Bosons with frustrated hopping on the kagome lattice at fixed chemical potential: moment bootstrap

Each site of the infinite kagome lattice (corner-sharing triangles) holds any number of bosons, n = b†b. A site has 4 neighbours.
H = Σ_⟨ij⟩ (b_i†b_j + h.c.) + (5/2) Σ n_i(n_i − 1) − (9/2) Σ n_i.
Bound e, the lowest energy per site over all particle numbers.

Bounds and proved ranges are rounded outwards (lower ends down, upper ends up). Gaps come from the rounded bounds.

For a first lower bound, dropping (b_i + b_j)†(b_i + b_j) ≥ 0 from every bond leaves (5/2)n(n − 1) − (17/2)n on each site. For n = 0, 1, 2, … this convex function starts 0, −17/2, −12, −21/2, −4, so e ≥ −12.

Trial states give the upper bounds −6.04 from a mean-field product with ⟨n⟩ = 1.64 and |⟨b⟩| = 1.12; −6.11 from a product of clusters of 3 sites.

The bootstrap works with the moments of a large periodic lattice's ground state, which stays a ground state when averaged over the space group, complex conjugation and the global phase. Let 1 be a neighbour of site 0, and average over the choices. Then
e = −(9/2)⟨n⟩ + (5/2)⟨b†²b²⟩ + 4⟨b₀†b₁⟩.
Minimizing this under constraints that the ground state obeys gives a lower bound. For any operators O, the matrix ⟨O†O′⟩ is positive (positivity), and ⟨[H, O]⟩ = 0 (stationarity). As no O can lower the energy, the matrix G(O, O′) = ½⟨O†[H, O′] + O′†[H, O]⟩ is positive too (stability). For example,
G(b, b) = (9/2)⟨n⟩ − 5⟨b†²b²⟩ − 4⟨b₀†b₁⟩
G(b†, b†) = −9/2 + (11/2)⟨n⟩ + 5⟨b†²b²⟩ + 4⟨b₀†b₁⟩
G(n, n) = −4⟨b₀†b₁⟩
G(b², b²) = 4⟨b†²b²⟩ − 10⟨b†³b³⟩ − 8⟨b₀†²b₀b₁⟩
G(b†b², b†b²) = −½⟨b†²b²⟩ − (21/2)⟨b†³b³⟩ − 5⟨b†⁴b⁴⟩ − 8⟨b₀†²b₀b₁⟩ − 4⟨b₀†³b₀²b₁⟩
G(b†², b†²) = −8 + 44⟨n⟩ + 56⟨b†²b²⟩ + 10⟨b†³b³⟩ + 16⟨b₀†b₁⟩ + 8⟨b₀†²b₀b₁⟩
G(b, b†b²) = −½⟨b†²b²⟩ − 5⟨b†³b³⟩ − 4⟨b₀†²b₀b₁⟩

The first rung is positivity for the operators 1, b₀², b₀³, and b, b† and n on site 0 and its 4 neighbours. Later rungs add stationarity and stability, which grow with the moments in use, and these groups of operators with their adjoints (not counting any that the first rung has):
hops (8 operators): b_i†b_j, n_j on bonds at site 0
far (44 operators): b within three steps
two-step (28 operators): b_i†b_k for two-step paths that contain site 0, other than the hops
cubics (42 operators): b_i, n_i b_i, n_i b_j, b_i†b_j² on the hops' bonds
pairs (17 operators): b_i², b_i b_j there
quartics (25 operators): b_i†²b_i², b_i†²b_i b_j, n_i n_j there
integers: ⟨O†(n₀ − m)(n₀ − m − 1)O′⟩ is positive, for m = 0…3 and O of degree 2 or less
Each dual certificate is checked in interval arithmetic. Its residual is controlled by a priori bounds ⟨b†ᵏbᵏ⟩ ≤ 2.7, 4.6, 6.5, 8.1, … for k = 1, 2, …, which follow from G(bᵏ, bᵏ) ≥ 0.

Each row keeps the earlier constraints. Where there was a choice, the first column shows the gap that each candidate would leave, and the best was taken. Gaps to −6.11 are relative to the size of the best trial state's hopping energy, which is 2.54.
gap if added | added | moments | largest matrix | e ≥ | gap | seconds (other candidates excluded)
– | first rung | 9 | 6 | −8.11 | 79% | 0.02
– | stationarity and stability | 15 | 6 | −8.11 | 79% | 0.02
hops 37%, far 79%, two-step 59%, cubics 51%, pairs 79%, quartics 69%, integers 74% | hops | 58 | 14 | −7.06 | 37% | 0.04
far 37%, two-step 28%, cubics 33%, pairs 35%, quartics 29%, integers 37% | two-step | 178 | 42 | −6.83 | 28% | 0.2
far 28%, cubics 26%, pairs 26%, quartics 22%, integers 28% | quartics | 368 | 67 | −6.66 | 22% | 0.5
far 22%, cubics 20%, pairs 22%, integers 21% | cubics | 509 | 67 | −6.63 | 20% | 0.9
far 20%, pairs 20%, integers 19% | integers | 522 | 67 | −6.59 | 19% | 0.8
far 19%, pairs 19% | far | 861 | 67 | −6.58 | 19% | 2
– | pairs | 861 | 67 | −6.58 | 19% | 3
The last rung has 104 stationarity equations. Its gap is 30% without stability, 26%* without quartics, 26% without hops, 25% without two-step, 21% without cubics, 20% without integers and still 19% without any one of far, stationarity or pairs. An asterisk means that the solver stalled short of the optimum, and the entry is the best that was certified with those constraints or some of them.

Some optimal moments of the first and last rungs follow. They are uncertified, and quantities at an optimum use their unrounded values. Extremizing a moment on the last rung, with the energy held below the best trial state's, proves a range for it. A dash marks a first-rung moment that isn't in e.
moment | first rung | last rung | proved range
⟨n⟩ | 1.80 | 1.70 | 1.33 to 1.99
⟨b†²b²⟩ | 1.44 | 1.55 | 0.73 to 2.23
⟨b₀†b₁⟩ | −0.90 | −0.70 | −0.80 to −0.48
⟨n₀n₁⟩ | – | 2.81 | 1.66 to 3.87
⟨b†³b³⟩ | – | 0.42 | 0.02 to 0.93
At the last optimum, G(b, b†b²)² ≤ G(b, b) G(b†b², b†b²) reads 0.600² ≤ 2.69 × 3.02. The density is strictly between 1 and 2, which excludes a Mott insulator of integer filling. In all, −6.58 ≤ e ≤ −6.11. Fitted to the last rung's moments, the operator A ≈ b₀ + 0.5n₀b₀ + 0.53 Σ_j b_j − 0.15n₀ Σ_j b_j + 0.43 Σ_j n_j b_j has ⟨A†A⟩ = 0.026 before rounding, against 1.7 for its first term alone, so its square is a nearly tight constraint.

With stationarity, stability, hops, two-step and quartics added, at other chemical potentials:
coefficient of Σ n | e ≥ | trial state's e | ⟨n⟩
−2 | −3.10 | −2.67 | 0.75 to 1.50
−13/4 | −4.70 | −4.22 | 1.00 to 1.77
−23/4 | −8.94 | −8.34 | 1.51 to 2.29
−7 | −11.52 | −10.89 | 1.76 to 2.54